Interstitial ordering on the fluorite lattice, with V₁, W, ε_A and ε_B

The infinite fluorite lattice has sites (0,0,0) of type A and (1,1,−1), (1,1,1) of type B, repeated with periods (2,2,0), (2,0,2) and (0,2,2), with metric R² = x² + y² + z². Each site has an occupation n = 0 or 1, and H = Σ V nᵢnⱼ + Σ W nᵢnⱼnₖ, counting each pair once, with couplings labelled by symmetry class. A particle also costs ε_A on type A and ε_B on type B. The particles model guest atoms in the octahedral (A) and tetrahedral (B) holes of an fcc metal, ignoring any lower symmetry of the host. W acts on every image of the triangle (0,0,0), (2,2,0), (1,1,1) (4 per site).

class | R² | example | pairs per site
1 | 3 | (0,0,0) to (1,1,1), A–B | 8/3

Bound the least energy per site E₀ at each filling θ from 0 to 1, for (V₁, W, ε_A, ε_B) = (4, 1, 0, 1), (4, 1, 1, 0) and (−3, 1, 0, 0).

With spatial averages θ = ⟨n⟩, P = ⟨nᵢnⱼ⟩ and T = ⟨nᵢnⱼnₖ⟩, the energy per site is E = (8/3)V₁P₁ + 4WT + (1/3)ε_A θ_A + (2/3)ε_B θ_B. An inequality that holds in every state of a small cluster can be averaged over all the cluster's symmetry images. That makes it a linear constraint on these moments in any configuration, periodic or not. Below, a, b, c, … are the values on a cluster's sites, in order, and brackets give the classes of their pairs. Coexisting domains of two structures attain the chord between their points (θ, E). Kanamori's method proves a chord to be E₀ by writing E minus the chord as a sum of nonnegative terms. Overall θ = (θ_A + 2θ_B)/3.

For (4, 1, 0, 1), E = (2/3)θ_B + (32/3)P₁ + 4T. A search of periodic cells suggests these structures, with moments (θ_A, θ_B, P₁, T):
I: the empty lattice; (0, 0, 0, 0); θ = 0, E = 0
II: particles on type A and vacancies on type B; (1, 0, 0, 0); θ = 1/3, E = 0
III: vacancies on type A and particles on type B; (0, 1, 0, 0); θ = 2/3, E = 2/3
IV: vacancies only at (0,0,0), (2,0,2), (0,2,2), with periods (4,0,0), (0,4,0), (0,0,4) (12-site cell); (1/4, 1, 1/4, 0); θ = 3/4, E = 10/3
V: vacancies only where y ≡ 0 mod 4 (6-site cell); (1/2, 1, 1/2, 1/6); θ = 5/6, E = 20/3
VI: vacancies only at (0,0,0), with periods (4,0,0), (0,4,0), (0,0,4) (12-site cell); (3/4, 1, 3/4, 1/2); θ = 11/12, E = 32/3
VII: the full lattice; (1, 1, 1, 1); θ = 1, E = 46/3

Chord I–II is exact, as E = (2/3)θ_B + (32/3)P₁ + 4T ≥ 0.
On the pair a (0,0,0), b (1,1,1) [types AB; in class 1], L₁ = ⟨(1−a)(1−b)⟩ = 1 − θ_A − θ_B + P₁ ≥ 0.
Chord II–III is exact, as E − (2θ − 2/3) = (2/3)L₁ + 10P₁ + 4T ≥ 0.
Chord III–IV is exact, as E − (32θ − 62/3) = (32/3)L₁ + 10(1 − θ_B) + 4T ≥ 0.
On the centred tetrahedron a (0,0,0), b (2,2,0), c (1,1,1), d (2,0,2), e (0,2,2) [types AABAA], add these lines, whose means follow the arrows:
  c → θ_B
  −(ac + bc + cd + ce) → −4P₁
  abc + acd + ace + bcd + bce + cde → 6T
Over 2⁵ states the least sum is 0, so L₂ = θ_B − 4P₁ + 6T ≥ 0.
Chord IV–V is exact, as E − (40θ − 80/3) = (40/3)L₁ + (2/3)L₂ + (40/3)(1 − θ_B) ≥ 0.
On the sites of L₂, add:
  3c → 3θ_B
  −2(ac + bc + cd + ce) → −8P₁
  abc + acd + ace + bcd + bce + cde → 6T
Over 2⁵ states the least sum is 0, so L₃ = 3θ_B − 8P₁ + 6T ≥ 0.
Chord V–VI is exact, as E − (48θ − 100/3) = 16L₁ + (2/3)L₃ + (52/3)(1 − θ_B) ≥ 0.
On (0,0,0), (2,2,0), (1,1,1) [types AAB; ac, bc in class 1; abc in T], L₄ = ⟨c(1−a)(1−b)⟩ = θ_B − 2P₁ + T ≥ 0.
Chord VI–VII is exact, as E − (56θ − 122/3) = (56/3)L₁ + 4L₄ + 22(1 − θ_B) ≥ 0.

So at chemical potential μ the ground state has θ = 1/3 for 0 < μ < 2, θ = 2/3 for 2 < μ < 32, θ = 3/4 for 32 < μ < 40, θ = 5/6 for 40 < μ < 48 and θ = 11/12 for 48 < μ < 56. A linear program at fixed θ also bounds E₀, starting from the range that the one-site moments leave each term alone (Fréchet's inequalities). The table gives its bound at the θ of II, III, IV, V and VI as larger clusters are admitted, and the worst gap there, relative to the 154/27 by which III beats a random arrangement with the same θ, which has E = 172/27.

θ | 1/3 | 2/3 | 3/4 | 5/6 | 11/12 | gap
each term alone (Fréchet) | 0 | 2/3 | 10/3 | 6 | 32/3 | 12%
plus L on ≤ 3 sites | 0 | 2/3 | 10/3 | 6 | 32/3 | 12%
plus L on ≤ 5 sites | 0 | 2/3 | 10/3 | 20/3 | 32/3 | 0

For (4, 1, 1, 0), E = (1/3)θ_A + (32/3)P₁ + 4T. The candidates are:
I: θ = 0, E = 0
III: θ = 2/3, E = 0
IV: θ = 3/4, E = 11/4
V: θ = 5/6, E = 37/6
VI: θ = 11/12, E = 41/4
VII: θ = 1, E = 15

Chord I–III is exact, as E = (1/3)θ_A + (32/3)P₁ + 4T ≥ 0.
Chord III–IV is exact, as E − (33θ − 22) = (32/3)L₁ + (34/3)(1 − θ_B) + 4T ≥ 0.
Chord IV–V is exact, as E − (41θ − 28) = (40/3)L₁ + (2/3)L₂ + (44/3)(1 − θ_B) ≥ 0.
Chord V–VI is exact, as E − (49θ − 104/3) = 16L₁ + (2/3)L₃ + (56/3)(1 − θ_B) ≥ 0.
Chord VI–VII is exact, as E − (57θ − 42) = (56/3)L₁ + 4L₄ + (70/3)(1 − θ_B) ≥ 0.
So θ = 2/3 for 0 < μ < 33, θ = 3/4 for 33 < μ < 41, θ = 5/6 for 41 < μ < 49 and θ = 11/12 for 49 < μ < 57.

For (−3, 1, 0, 0), E = −8P₁ + 4T. The candidates are:
I: θ = 0, E = 0
VI: θ = 11/12, E = −4
VII: θ = 1, E = −4

On the sites of L₁, L₅ = ⟨a(1−b)⟩ = θ_A − P₁ ≥ 0.
Chord I–VI is exact, as E + (48/11)θ = (4/11)L₃ + (20/11)L₄ + (16/11)L₅ ≥ 0.
Chord VI–VII is exact, as E + 4 = 4L₄ + 4(1 − θ_B) ≥ 0.
So θ = 11/12 for −48/11 < μ < 0. At θ = 11/12 the linear program's bound, with Fréchet's inequalities always kept, drops from −4 to −77/18 without L₄. No other single L matters there.

The searches whose results were kept took 0.8 s.